Building a superpotential for a rounded cone, one function at a time

In the continuum in three dimensions, H = −∇² + V(r) (ħ = 1, mass ½), with V(r) = 100√(1 + r²). Bound the lowest level E with ℓ = 0 and with ℓ = 1 by factorizing H. Errors are relative to the kinetic energy.

Bounds are rounded outwards (lower ones down, upper ones up). Errors come from the printed numbers, unless stated otherwise; those marked "under" are worst cases, rounded up.

For ℓ = 0 and any φ(r), let A = d/dr − 1/r + φ. On reduced radial functions H = A†A + L, where L = V + φ′ + 2φ/r − φ², so E ≥ inf L (Barta), as A†A ≥ 0. If the solution of Au = 0 has a finite norm and energy, it gives the upper bound ⟨L⟩. Maximizing inf L is a convex problem. Of 32 candidate terms, each step adds the one that does best and can be rounded and proved in interval arithmetic, with near ties going to the shorter formula. A few of the others, picked by rank, are compared with it, using unrounded and uncertified optima. The tables give each step's bounds, L at a few radii, and the time to round and prove the lower bound. Errors are measured from the middle of the node count's interval.

1. Alone, r/√(1 + r²) leaves an error of 9.2%. Using r/(1 + r²) instead would make it 2.2 times as large, and using r e^(−r²) instead would make it 2.8 times as large. With φ = 7r/√(1 + r²), L = 100√(1 + r²) + 21/√(1 + r²) − 49r²/(1 + r²) − 7r²/(1 + r²)^(3/2) ≥ 119.48, tightest at r ≈ 0.45. Here u = r exp(−7√(1 + r²)).
2. Adding r e^(−r²) removes 92% of the error. That gain would be 98% as large with r/(1 + r²), under 1% with e^(−r) and under 1% with a constant. With φ = 10.94r/√(1 + r²) − 4.08r e^(−r²), L = 100√(1 + r²) + 32.82/√(1 + r²) − 119.6836r²/(1 + r²) − 10.94r²/(1 + r²)^(3/2) − 12.24e^(−r²) + 8.16r²e^(−r²) + 89.2704r²e^(−r²)/√(1 + r²) − 16.6464r²e^(−2r²) ≥ 120.315, tightest at r ≈ 0.41. Here u = r exp(−10.94√(1 + r²) − 2.04e^(−r²)).
3. Adding r e^(−4r²) removes 95% of the error. That gain would be 96% as large with r/(1 + r²), under 1% with e^(−r) and under 1% with a constant. With φ = 10.67r/√(1 + r²) − 3.6456r e^(−r²) − 0.2285r e^(−4r²), φ′ = 10.67/(1 + r²)^(3/2) + 3.6456(2r² − 1)e^(−r²) + 0.2285(8r² − 1)e^(−4r²) and L ≥ 120.3851, tightest at r ≈ 0.33 and 0.71.
4. Adding r/(1 + r²) removes 43% of the error. That gain would be 34% as large with r/√(0.25 + r²). With φ = 9.3r/√(1 + r²) − 5.05r e^(−r²) − 0.462r e^(−4r²) + 3.0077r/(1 + r²), φ′ = 9.3/(1 + r²)^(3/2) + 5.05(2r² − 1)e^(−r²) + 0.462(8r² − 1)e^(−4r²) − 3.0077(1 + r)(r − 1)/(1 + r²)² and L ≥ 120.3868, tightest at r ≈ 0.44 and 0.82.

A validated node count gives 120.3890817 < E < 120.3890818, with a kinetic energy near 9.83.
step | lower | error | upper | error | L(0.07) | L(0.24) | L(0.42) | L(0.64) | L(1) | time
1 | 119.48 | 9.2% | 120.53 | 1.4% | 120.92 | 120.22 | 119.51 | 120.46 | 129.30 | 20 ms
2 | 120.315 | 0.75% | 120.389148 | 0.00067% | 120.561 | 120.410 | 120.316 | 120.449 | 120.387 | 70 ms
3 | 120.3851 | 0.041% | 120.389131 | 0.00050% | 120.3874 | 120.3855 | 120.3855 | 120.3858 | 120.529 | 0.2 s
4 | 120.3868 | 0.023% | 120.389107 | 0.00026% | 120.3872 | 120.3875 | 120.3869 | 120.3888 | 120.4439 | 0.2 s

Refitting without one term multiplies the final unrounded error by 12 (r/√(1 + r²)), 4.9 (r e^(−r²)), 2.9 (r e^(−4r²)) and 1.8 (r/(1 + r²)). At step 3 the dual optimum (uncertified), the lowest-energy distribution that these terms can't rule out, puts probabilities 0.704 and 0.296 at r ≈ 0.331 and 0.716. Its ⟨r⟩ ≈ 0.445 and ⟨V⟩ ≈ 111 compare with the true 0.440 and 111.

For ℓ = 1, L = V + φ′ + 4φ/r − φ².

1. Alone, r/√(4 + r²) leaves an error of 0.92%. Using r/(4 + r²) instead would make it 5.2 times as large, and using r e^(−0.25r²) instead would make it 6.0 times as large. With φ = 13.4r/√(4 + r²), L = 100√(1 + r²) + 67/√(4 + r²) − 179.56r²/(4 + r²) − 13.4r²/(4 + r²)^(3/2) ≥ 133.34, tightest at r ≈ 0.57. Here u = r² exp(−13.4√(4 + r²)).
2. Adding r e^(−0.25r²) removes 80% of the error. That gain would be 89% as large with r/(4 + r²). With φ = 15.8r/√(4 + r²) − 1.208r e^(−0.25r²), L = 100√(1 + r²) + 79/√(4 + r²) − 249.64r²/(4 + r²) − 15.8r²/(4 + r²)^(3/2) − 6.04e^(−0.25r²) + 0.604r²e^(−0.25r²) + 38.1728r²e^(−0.25r²)/√(4 + r²) − 1.459264r²e^(−0.5r²) ≥ 133.457, tightest at r ≈ 0 and 0.74. Here u = r² exp(−15.8√(4 + r²) − 2.416e^(−0.25r²)).
3. Adding r/√(1 + r²) removes 99.8% of the error. That gain would be 98% as large with r/(1 + r²). With φ = 16.8279r/√(4 + r²) − 2.1744r e^(−0.25r²) + 0.457716r/√(1 + r²), φ′ = 67.3116/(4 + r²)^(3/2) + 1.0872(r² − 2)e^(−0.25r²) + 0.457716/(1 + r²)^(3/2) and L ≥ 133.485535, tightest at r ≈ 0.48 and 0.84.

A validated node count gives 133.4855788 < E < 133.4855789, with a kinetic energy near 15.9.
step | lower | error | upper | error | L(0.2) | L(0.39) | L(0.58) | L(0.8) | L(1) | time
1 | 133.34 | 0.92% | 133.4898 | 0.027% | 133.47 | 133.40 | 133.35 | 133.54 | 134.27 | 30 ms
2 | 133.457 | 0.18% | 133.48571 | 0.00082% | 133.474 | 133.488 | 133.473 | 133.461 | 133.587 | 90 ms
3 | 133.485535 | 0.00028% | 133.48557885 | under 4×10⁻⁷% | 133.485946 | 133.485566 | 133.485548 | 133.485537 | 133.485538 | 0.2 s

At step 3 the dual optimum (uncertified), the lowest-energy distribution that these terms can't rule out, puts probabilities 0.68 and 0.32 at r ≈ 0.47 and 0.87. Its ⟨r⟩ ≈ 0.598 and ⟨V⟩ ≈ 118 compare with the true 0.595 and 118.

These factorizations alone put the excitation energy between 13.0964 and 13.0988.